Bounds from concavity in the extended Hubbard model on the cross-linked ladder at n = 3/4

Spin-½ electrons move on an infinite one-dimensional lattice with sites A and B in each cell. Each cell's bonds, with the far end's cell offset in brackets, are of three types:
  α (legs): A–A(1), B–B(1), with t = 1, V = 1.5
  β (rungs): A–B, with t = 1, V = 1.5
  γ (diagonals): A–B(1), B–A(1), with t = −0.3, V = 0.45
Each site has five bonds.

  H = Σ_bonds [−t T_ij + V n_i n_j] + Σ_sites U d_i,

with T_ij = Σ_σ (c†_iσ c_jσ + h.c.), n_i = n_i↑ + n_i↓ and d_i = n_i↑ n_i↓. Here U = 10. There are n = 3/4 electrons per site, or 3/2 per cell, and e is the ground-state energy per site. Let x = −0.3 be the hopping on the γ bonds. What do energy bounds at other values of x prove about w = ⟨∂H/∂x⟩ per site, in any ground state at x = −0.3?

Bounds on e and w are rounded outwards (lower ones down, upper ones up), and a tiny safety margin can shift even round values. Gaps come from the printed numbers.

Here w = −⟨T_ij on γ bonds⟩, averaged over equivalent terms. The ground state at x = −0.3 is a trial state at any other x, so e(x) ≤ e(−0.3) + (x + 0.3)w. A lower bound at a larger x therefore limits w from below, and one at a smaller x from above.

Lower bounds come from Anderson's argument. In a symmetry-averaged state equivalent terms have equal means, so one cell of H − μ Σ n_i has the same mean as any cluster operator h with the same total coefficient for each type of term. That mean is at least the lowest level of h over all particle numbers. All sites are equivalent. The coefficients are optimized on the sites A0 B0 A1 B1, and then on A0 B0 A1 B1 A2 B2 A3 B3, there with T_ij and S_i·S_j allowed on further pairs (S_i the spin at i), in 5 s a point. Sites are named by position, so B1 is site B of cell 1. Upper bounds are from matrix-product states of bond dimension up to 56. The gap between the two is given relative to the energy that the upper bound gains over uncorrelated sites, filled at random so as to minimize just the on-site terms.

At x = −0.3, with sites numbered from 1 as listed, the coefficients on four sites, at μ = 5.93, round to
  h = −2(T_13 + T_24)/2 − (T_12 + T_34)/2 + 0.6(T_14 + T_23)/2 + 20(d_1 + d_2 + d_3 + d_4)/4 + 3(n_1 n_3 + n_2 n_4)/2 + 1.5(n_1 n_2 + n_3 n_4)/2 + 0.9(n_1 n_4 + n_2 n_3)/2 − 11.86(n_1 + n_2 + n_3 + n_4)/4.
With 0, 1, 2, … electrons the lowest levels are about 0.00, −4.17, −7.41, −8.329, −8.328, −4.36, 0.77, 8.64, 17.88. The proved minimum gives e ≥ [−8.3295 + 5.93 × 1.5]/2 ≥ 0.282.

At x = −0.6, the coefficients on four sites, at μ = 4.04, round to
  h = −2(T_13 + T_24)/2 − (T_12 + T_34)/2 + 1.2(T_14 + T_23)/2 + 20(d_1 + d_2 + d_3 + d_4)/4 + 3(n_1 n_3 + n_2 n_4)/2 + 1.5(n_1 n_2 + n_3 n_4)/2 + 0.9(n_1 n_4 + n_2 n_3)/2 − 8.08(n_1 + n_2 + n_3 + n_4)/4.
The levels are about 0.00, −3.12, −5.461, −5.460, −4.59, 0.09, 5.94, 14.96, 25.44. The proved minimum gives e ≥ [−5.4612 + 4.04 × 1.5]/2 ≥ 0.299.

The table's other lower bounds, including all those on 8 sites, come from separate certificates that are not shown. Unless stated otherwise, what follows uses the better lower bound in each row.
x | lower bound, 4 sites | lower bound, 8 sites | upper bound | uncorrelated sites | gap
−1.2 | −0.063 | 0.342 | – | – | –
−0.9 | 0.149 | 0.462 | – | – | –
−0.6 | 0.299 | 0.560 | 0.629 | 1.519 | 7.8%
−0.45 | 0.332 | 0.565 | – | – | –
−0.3 | 0.282 | 0.560 | 0.665 | 1.519 | 12%
−0.225 | 0.254 | 0.555 | – | – | –
−0.15 | 0.225 | 0.549 | 0.662 | 1.519 | 13%
−0.075 | 0.195 | 0.541 | – | – | –
0 | 0.164 | 0.532 | – | – | –

The chords from x = −0.3 are:
  to −1.2: w ≤ (0.665 − 0.342)/0.9 ≤ 0.359
  to −0.9: w ≤ (0.665 − 0.462)/0.6 ≤ 0.339
  to −0.6: w ≤ (0.665 − 0.560)/0.3 ≤ 0.350
  to −0.45: w ≤ (0.665 − 0.565)/0.15 ≤ 0.667
  to −0.225: w ≥ (0.555 − 0.665)/0.075 ≥ −1.467
  to −0.15: w ≥ (0.549 − 0.665)/0.15 ≥ −0.774
  to −0.075: w ≥ (0.541 − 0.665)/0.225 ≥ −0.552
  to 0: w ≥ (0.532 − 0.665)/0.3 ≥ −0.444
So −0.444 ≤ w ≤ 0.339, from x = 0 and −0.9. The trial state has 0.013 (uncertified). With four sites the range is −1.670 to 0.809. The short chord to −0.225 is not the best, and over so small a step the gap 0.105 amounts to 1.4 in w.

At x = −0.6 the best chords go to 0 and −1.2: w ≥ (0.532 − 0.629)/0.6 ≥ −0.162 and w ≤ (0.629 − 0.342)/0.6 ≤ 0.479, against 0.233 in the trial state.
At x = −0.15 the best chords go to 0 and −0.6: w ≥ (0.532 − 0.662)/0.15 ≥ −0.867 and w ≤ (0.662 − 0.560)/0.45 ≤ 0.227, against −0.046 in the trial state.
These two ranges overlap, so they do not prove that w changes at all. Concavity also fills in the table: e(−0.2625) is at least the average of 0.560 and 0.555, so at least 0.557, and at most 0.665 + 0.0375 × (0.339) ≤ 0.678.